A band-filling lower bound for the attractive Hubbard model on the lonsdaleite lattice at n = 1/2

Spin-½ electrons move on an infinite three-dimensional lattice with sites A, B, C and D in each cell. Each cell's bonds, with the far end's cell offset in brackets, are of two types:
  α: A–B, C–D
  β: B–C, C–B(1,0,0), C–B(0,1,0), D–A(0,0,1), D–A(1,0,1), D–A(0,1,1)
Each site has four bonds.

  H = −Σ_bonds t T_ij + Σ_sites U d_i,

with T_ij = Σ_σ (c†_iσ c_jσ + h.c.), n_i = n_i↑ + n_i↓ and d_i = n_i↑ n_i↓. Here t = 1 and U = −1. There are n = 1/2 electrons per site, or 2 per cell, and e is the ground-state energy per site. How well does Pauli's principle for the Hubbard operators bound e?

Bounds are rounded outwards (lower ones down, upper ones up). Gaps and percentages come from the printed numbers.

All sites are equivalent, so a ground state averaged over lattice symmetries and spin rotations has ⟨n_iσ⟩ = 1/4. Split c_σ into ξ_σ = c_σ(1 − n_−σ) and η_σ = c_σ n_−σ. Their mean anticommutators are 3/4 and 1/4, with no cross term. On a site Σ_σ η†η = 2d and ξ†η = 0, so for any μ and λ, H − μN is a quadratic form in (ξ, η). Each level ε of the hopping matrix gives it the block [[ε − μ, ε − λ], [ε − λ, ε − μ − 0.5]]. Since 0 ≤ A†A ≤ {A, A†} for any sum A of these operators, the matching block of occupations lies between 0 and diag(3/4, 1/4). Its least energy f is the sum of the negative eigenvalues of that diagonal matrix times the form's block. They solve E² − τE + D = 0, with τ the product's trace and D its determinant. With both spins,
  e ≥ 0.5μ + 2 avg f(ε),
where avg is the mean over the levels.

At wave vector k the levels solve ε⁴ − (8 + 4 cos k₁ + 4 cos k₂ + 4 cos(k₁ − k₂))ε² + 16 + 16 cos k₁ + 16 cos k₂ − 6 cos k₃ + 2 cos 2k₁ + 4 cos(k₁ + k₂) − 2 cos(k₁ + k₃) − 2 cos(k₁ − k₃) + 16 cos(k₁ − k₂) + 2 cos 2k₂ − 2 cos(k₂ + k₃) − 2 cos(k₂ − k₃) + 4 cos(2k₁ − k₂) − 2 cos(k₁ − k₂ + k₃) − 2 cos(k₁ − k₂ − k₃) + 4 cos(k₁ − 2k₂) + 2 cos(2k₁ − 2k₂) = 0. Let w sum the products of t over the walks of j steps from A to each site. By j:
    1: 1 on D(−1,0,−1), D(0,−1,−1), D(0,0,−1), B. Σw² = 4.
    2: 4 on A; 1 on C(−1,0,−1), A(−1,0,0), C(−1,0,0), A(−1,1,0), C(0,−1,−1), A(0,−1,0), C(0,−1,0), C(0,0,−1), C, A(0,1,0), A(1,−1,0), A(1,0,0). Σw² = 28.
    3: 7 on 4 sites; 3 on B(0,0,−1); 2 on 9 sites; 1 on 15 sites. Σw² = 256.
    4: 28 on A; 12 on 12 sites; 4 on 6 sites; 3 on A(0,0,−1), A(0,0,1); 2 on 18 sites; 1 on 18 sites. Σw² = 2716.
    5: 64 on 4 sites; 39 on B(0,0,−1); 30 on 9 sites; 19 on 6 sites; 17 on 9 sites; 6 on 9 sites; 5 on 3 sites; 4 on 6 sites; 3 on 19 sites; 2 on 12 sites; 1 on 18 sites. Σw² = 31504.
    6: 256 on A; 141 on 12 sites; 72 on 6 sites; 54 on A(0,0,−1), A(0,0,1); 42 on 18 sites; 27 on 12 sites; 24 on 6 sites; 9 on 12 sites; 6 on 18 sites; 5 on 6 sites; 3 on 36 sites; 2 on 6 sites; 1 on 18 sites. Σw² = 387136.
The moment M_j = avg ε^j is (−1)^j w at the start, and M_2j = Σw². So M_2 = 4, M_4 = 28, M_6 = 256 and M_8 = 2716, and odd ones vanish.

A site's |t| add up to 4, so x = ε/4 lies in [−1, 1], and any polynomial p(x) ≤ f there gives a bound. It suffices that p ≤ 0, p ≤ τ and p² − τp + D ≥ 0, which exact root isolation confirms. The mean of x^j is M_j/4^j.
  μ = −1.3, λ = −1: τ = ε + 1.175, D = 0.01875ε + 0.0075, p = −1.732x² + 1.004x − 0.146, and −0.65 + 2(−0.146 − 1.732 × 0.25) gives e ≥ −1.8080.
  μ = −2, λ = −1.8: τ = ε + 1.875, D = −0.01875ε − 0.045, p = −1.221x⁴ + 1.412x³ − 0.318x² − 0.047x − 0.026, and −1 + 2(−0.026 − 0.318 × 0.25 − 1.221 × 0.109375) gives e ≥ −1.4781.
  μ = −1.9, λ = −1.6: τ = ε + 1.775, D = 0.01875ε + 0.01875, p = 2.1x⁶ − 1.086x⁵ − 3.181x⁴ + 2.362x³ − 0.031x² − 0.151x − 0.014, and −0.95 + 2(−0.014 − 0.031 × 0.25 − 3.181 × 0.109375 + 2.1 × 0.0625) gives e ≥ −1.4269.
For the last, with each entry rounded from its exact value:
ε | τ | D | roots | f | p
−4 | −2.225 | −0.056 | −2.250, 0.025 | −2.250 | −2.251
−3 | −1.225 | −0.038 | −1.255, 0.030 | −1.255 | −1.290
−2 | −0.225 | −0.019 | −0.290, 0.065 | −0.290 | −0.374
−1 | 0.775 | 0 | 0, 0.775 | 0 | −0.026
0 | 1.775 | 0.019 | 0.011, 1.764 | 0 | −0.014
1 | 2.775 | 0.038 | 0.014, 2.761 | 0 | −0.030
2 | 3.775 | 0.056 | 0.015, 3.760 | 0 | −0.002
3 | 4.775 | 0.075 | 0.016, 4.759 | 0 | −0.039
4 | 5.775 | 0.094 | 0.016, 5.759 | 0 | −0.001

Upper bounds come from trial states. Uncorrelated sites, filled at random so as to minimize just the on-site terms, have energy −0.25. A Hartree–Fock state with no appreciable local spins and about equal densities on all sites gives e ≤ −1.3123. Separate rods holding 3/4 of the bonds, in matrix-product states of bond dimension 50, give e ≤ −1.1366. A gap is the distance from a lower bound to −1.3123, relative to the energy −0.25 + 1.3123 = 1.0623 gained over the uncorrelated sites.

Higher degrees use longer walks:
highest degree allowed | μ | λ | lower bound | gap | seconds
2 | −1.3 | −1 | −1.8080 | 47% | 0.2
4 | −2 | −1.8 | −1.4781 | 16% | 0.3
6 | −1.9 | −1.6 | −1.4269 | 11% | 0.3
8 | −1.86 | −1.6 | −1.3970 | 8.0% | 0.4
12 | −1.89 | −1.63 | −1.3661 | 5.1% | 0.5
16 | −1.91 | −1.65 | −1.3578 | 4.3% | 0.6
24 | −1.9 | −1.63 | −1.3509 | 3.6% | 1

Bounding the two parts of H separately gives −1.2650 for the free band (at degree 24) and −0.25 for the on-site term, or −1.5150 together, a gap of 19%. The table's last row closes 81% of that. With λ = μ, so that no multiple of ξ†η = 0 is added to H − μ Σ c†c, degree 24 gives −1.4713 in place of −1.3509.

Anderson's bound instead spreads one cell of H − μN over equivalent terms of an operator h on the sites A000 B000 C000 D000 B010 B100, numbered from 1, and takes its lowest level over all particle numbers. Sites are named by position, so B100 is site B of cell (1,0,0). The best weights, at μ = −1.88, round to
  h = −0.75 T_12 − 1.25 T_34 − 2.81 T_23 − 3.19(T_35 + T_36)/2 + 0.05 d_1 − 1.03 d_2 − 3.02 d_3 + 0.33 n_1 + 1.9 n_2 + 5.29 n_3.
With 0, 1, 2, … electrons the lowest levels are about 0.00, −1.54, −3.297, −3.299, −3.302, −3.302, −3.302, −3.302, −3.302, −2.08, −1.02, 5.71, 11.04. The proved minimum gives e ≥ [−3.3022 − 1.88 × 2]/4 ≥ −1.7656. A separate certificate, not shown, has less rounded coefficients, and its own minimum over all particle numbers gives −1.7647.
Below, U varies, and new upper bounds are from mean-field states.
U | separate parts | degree 24 | cluster | upper bound
−0.25 | −1.3275 | −1.2828 | −1.7113 | −1.2654
−0.5 | −1.3900 | −1.3022 | −1.7282 | −1.2811
−1 | −1.5150 | −1.3509 | −1.7647 | −1.3123
−2 | −1.7650 | −1.4720 | −1.8491 | −1.3866
−4 | −2.2650 | −1.7772 | −2.0639 | −1.6187
The cluster never beats the degree-24 bound here.

Result: −1.3509 ≤ e ≤ −1.3123, a gap of 3.6%. The lower bound comes from band filling at degree 24, by a separate certificate that is not shown.